Lower bounds from smaller clusters, for p K⁺ π⁻ π⁻

Four point charges move in continuous three-dimensional space, with H = Σ pᵢ²/2mᵢ + Σᵢ<ⱼ qᵢqⱼ/rᵢⱼ and ħ = 1. Particles 1 to 4 are p, K⁺, π⁻, π⁻, with charges +1, +1, −1, −1 and masses 8.88, 4.672, 1.321, 1.321 in muon masses, so that energies are in muonic hartree. Only Coulomb forces act, and nothing decays. E is the bottom of the spectrum, at zero total momentum, with identical particles symmetric in space. Labels such as 13 name groups of particles. Bound E by splitting H.

Bounds are rounded outwards (lower ones down, upper ones up). Gaps, and percentages of them, come from the printed numbers.

If H is split into pieces, E is at least the sum of their ground energies. An attraction −g/r with kinetic energy νk²/2, where the momentum k is conjugate to the separation, has the ground energy −g²/(2ν). An isolated pair has ν = 1/mᵢ + 1/mⱼ:
attracting pairs | g | ν | energy alone
13, 14 | 1 | 1/8.88 + 1/1.321 | −0.5750
23, 24 | 1 | 1/4.672 + 1/1.321 | −0.5149

Drop the repulsions (12, 34) and divide each particle's kinetic energy equally among its attractions. Rounded down, the pairs get ν₁₃ = ν₁₄ = 0.4348; ν₂₃ = ν₂₄ = 0.4855, so E ≥ −½[2 × 1/0.4348 + 2 × 1/0.4855] ≥ −4.3597. Better, particle 1 gives 0.5 to 13 and 0.5 to 14; 2 gives 0.5 to 23 and 0.5 to 24; 3 gives 0.53 to 13 and 0.47 to 23; 4 gives 0.53 to 14 and 0.47 to 24. Then ν₁₃ = ν₁₄ = 0.4575; ν₂₃ = ν₂₄ = 0.4628, and E ≥ −½[2 × 1/0.4575 + 2 × 1/0.4628] ≥ −4.3466.

At zero total momentum p₁ can be eliminated, and any combination Σcₙpₙ with cⱼ − cᵢ = 1 (and c₁ = 0) is conjugate to the separation of i and j. A semidefinite program picks
k₁₃ = 0.325p₂ + p₃ + 0.178p₄, ν₁₃ = 0.604
k₁₄ = 0.325p₂ + 0.178p₃ + p₄, ν₁₄ = 0.604
k₂₃ = −0.394p₂ + 0.606p₃ − 0.132p₄, ν₂₃ = 0.637
k₂₄ = −0.394p₂ − 0.132p₃ + 0.606p₄, ν₂₄ = 0.637
To three decimals, Σνk² is 0.325p₂² + 0.868p₃² + 0.868p₄² + 0.225p₂·p₃ + 0.225p₂·p₄ + 0.226p₃·p₄, and twice the kinetic energy is 0.327p₂² + 0.87p₃² + 0.87p₄² + 0.225p₂·p₃ + 0.225p₂·p₄ + 0.225p₃·p₄. Unrounded, the latter minus the former is positive semidefinite. So E ≥ −½[2 × 1/0.604 + 2 × 1/0.637] ≥ −3.2255.

A triple can also keep part of a repulsion. Each takes a positive part of the kinetic form, which fixes its three ν (rounded here, with their shares of the isolated values; the rest of each is spent in triples that lack that pair). Its energy is at least inf (hφ)/φ for its Hamiltonian h and any φ > 0 (Barta). Here log φ is a polynomial of 255 terms in compactified distances, and Bernstein expansions verify the infimum. With optimized shares:
134: potential −0.46/r₁₃ − 0.46/r₁₄ + 0.51/r₃₄, with ν₁₃ = 0.3112 (36%), ν₁₄ = 0.3112 (36%), ν₃₄ = 0.1429 (9.4%). Its pair 13 alone would have −0.3400, and the triple is above −0.34361.
234: potential −0.43/r₂₃ − 0.43/r₂₄ + 0.49/r₃₄, with ν₂₃ = 0.3300 (34%), ν₂₄ = 0.3300 (34%), ν₃₄ = 0.0686 (4.5%). Its pair 23 alone would have −0.2802, and the triple is above −0.28271.
123 (and likewise 124): potential −0.54/r₁₃ − 0.57/r₂₃ + 0.5/r₁₂, with ν₁₃ = 0.5093 (59%), ν₂₃ = 0.5665 (58%), ν₁₂ = 0.0156 (4.8%). Its pair 23 alone would have −0.2868, and the triple is above −0.36040.
So E ≥ −0.34361 − 0.28271 − 2 × 0.36040 ≥ −1.3472.

Alternatively, keep all six forces. At each distance R of its nuclei, a hydrogen molecule's electrons lie above the clamped curve W(R), which includes 1/R and is bounded below separately. Let −ε(s) be the resulting lower bound on the nuclear motion sk²/2 + W, so that ε(0) = 1.1746. Let 3 and 4 play the molecule's electrons, with an inverse mass of at least a = 0.757, and keep only the relative motion of 1 and 2, whose inverse masses, rounded down, add up to ν = 0.3266. Scaling gives s = ν/a ≥ 0.43, and E ≥ −ε/a = −1.0259/0.757 ≥ −1.3553. Better, give a share θ of the whole potential to this molecule, with a = 0.7536, and the rest to a second, of opposite charges, in which 1 and 2 play the electrons, with inverse mass b = 0.1126. What is left lets the nuclei vibrate with s = (0.3266 − 2b)/a ≥ 0.13 and (1.514 − 2a)/b ≥ 0.06. So E ≥ −1.0792θ²/a − 1.1066(1 − θ)²/b, whose maximum, near θ = 0.873, is at least −1.2500.

From above, 200 correlated Gaussians give E ≤ −1.1508, in ball arithmetic. Relative to that energy:
pieces | E ≥ | gap | seconds
pairs, equal shares | −4.3597 | 279% | –
pairs, tuned shares | −4.3466 | 278% | –
pairs, mixed momenta | −3.2255 | 180% | 0.02
triples | −1.3472 | 17% | 77
one hydrogen molecule | −1.3553 | 18% | –
two hydrogen molecules | −1.2500 | 8.6% | –
Thus −1.2500 ≤ E ≤ −1.1508, from the row for two hydrogen molecules. Triples close 91% of the gap that pairs leave.

The rest is uncertified. The triples' own trial energies add up to −1.3393, so up to about 4.0% of their gap comes from bounding them, and the rest from the splitting. With the repulsions dropped, the best triples would give about −3.09. In the Gaussian state the repulsion is 0.563 (12) and 0.520 (34), or 52% of the pairs' gap of 2.0747. Each triple's mean in that state exceeds its bound. The last column is the loss, relative to |E|, of the best splitting without that triple and its copies.
triple | mean | excess, over all copies | loss without it
134 | −0.27878 | 0.06483 | 17%
234 | −0.21725 | 0.06546 | 16%
123 (×2) | −0.32741 | 0.06598 | 78%

The relaxations' optimal ⟨1/r⟩, beside the Gaussian state's:
pairs | coupling | pairs' optimum | triples' optimum | Gaussians
12 | +1 | dropped | 0.53 | 0.563
13, 14 | −1 | 1.66 | 0.92 | 0.883
23, 24 | −1 | 1.57 | 0.85 | 0.809
34 | +1 | dropped | 0.35 | 0.520